Ground state of 21 particles with the Riesz repulsion 1/r² in an annulus

21 identical classical particles are confined to the flat annulus 0.5 ≤ ρ ≤ 1. Each of the 210 pairs adds v = 1/r², with r the straight-line distance. Enclose the lowest energy E₀ over all configurations.

Bounds, including the cost of any other n, are rounded outwards (lower ones down, upper ones up) after allowing for numerical error, which can move even a round value. Gaps come from the printed bounds.

The tangent in r² at r = 1.45 gives v ≥ 0.95124 − 0.22622r² (rounded outwards). All points lie in a ball of squared radius 1, so Σ_pairs r² ≤ 441, and E₀ ≥ 99. A regular 21-gon at ρ = 1 has the distances 0.298, 0.59, 0.868, 1.127, 1.36, 1.564, 1.732, 1.862, 1.95, 1.994. Unrounded, they give v = 11.2544, 2.87751, 1.32799, 0.787825, 0.540383, 0.408991, 0.333333, 0.288508, 0.263024, 0.251404, so E₀ ≤ 385.1.

The best of 600 numerical descents (3 mirror lines), with its particles grouped by ρ, and with distances and energies from the unrounded positions:
particles | ρ | azimuths φ (°) | nearest r | Σv within
6 | 0.5 | 54 114 174 234 294 354 | 0.5 | 35.000
15 | 1 | 0 24 48 72 96 120 144 168 192 216 240 264 288 312 336 | 0.414 | 140.012
Pairs between rows add 119.977. The total, verified and rounded up, gives E₀ ≤ 294.989.

Let K(x, x′) = Σ_m K_m(ρ, ρ′) cos m(φ − φ′). If each K_m is a positive semidefinite form in a few functions of ρ, then Σ_ij K, with i = j included, is a sum of squares. Subtracting it and sharing the one-body terms among the pairs gives E₀ ≥ 210 min [v − 2K(x, x′) + W(x) + W(x′)] with W = −K(x, x)/20. With functions adapted to the trial configuration above, a semidefinite program picks K at sampled positions, and the minimum is then bounded rigorously on small cells that cover all positions. Its dual, the relaxed optimum, is a pair distribution that no configuration need have. The table gives its (uncertified) particle count and mean ρ in zones cut midway between the rows above. Gaps are relative to 21a|v′(a)| = 245, with a = 0.414 the median nearest distance.
functions for m = 0, 1, … | relaxed optimum | lower bound | gap | seconds
3 2 1 1 1 | 0.02 at 0.57, 20.98 at 1 | 214.8 | 33% | 5.8
3 2 2 2 2 1 1 1 | 4.2 at 0.5, 16.8 at 1 | 271.9 | 9.4% | 6.3
4 3 3 3 3 3 2 2 1 1 1 1 | 5.47 at 0.5, 15.53 at 1 | 292.46 | 1.0% | 6.8
6 5 5 4 4 4 4 3 3 3 2 2 2 1 1 1 1 1 | 5.8 at 0.5, 15.2 at 1 | 294.770 | 0.089% | 8.2
7 6 6 6 6 6 6 5 5 5 5 4 4 4 3 3 2 2 2 2 1 1 1 1 | 5.82 at 0.5, 15.18 at 1 | 294.815 | 0.071% | 11

A harmonic costs nothing on a thin ring where its own sum vanishes. On the trial's largest row, the unrounded angles give Σ_ij cos m(φ − φ′) = 0, 0, 3×10⁻⁵, 0, 0, 0.01, 0, 0, 0.02, 0, 0, 0.0004, 0, 0 for m = 1 to 14. Of the best kernel's gap of 0.174 (with shares from unrounded values), 41% is the trial's Σ_ij K, led by m = 0 (33%) and m = 6 (5%). Passing from sampled positions to whole cells loses 43%, and the rest is pairs above the minimum.

The number n of particles with ρ < 0.75 is 6 in the trial and 5.82 in the best kernel's relaxed optimum. Once n is fixed, pairs with two, one or no particles there can have separate minima. For n = 6 a new kernel gives 15 × 1.398326 + 90 × 1.467314 + 105 × 1.351231 ≥ 294.912. One more kernel is made for n = 0 to 5 together and one for n = 7 to 21 together (32 s in all), and each n takes the best bound from any kernel, the earlier ones included:
n | E, at least
0 to 3 | 306.539
4 | 301.750
5 | 296.548
6 | 294.912
7 | 299.631
8 | 306.444
9 to 21 | 313.178
Every ground state thus has n = 6, and any other n costs at least 1.5 more. In all, 294.912 ≤ E₀ ≤ 294.989, a gap of 0.031% against the tangent's 80%.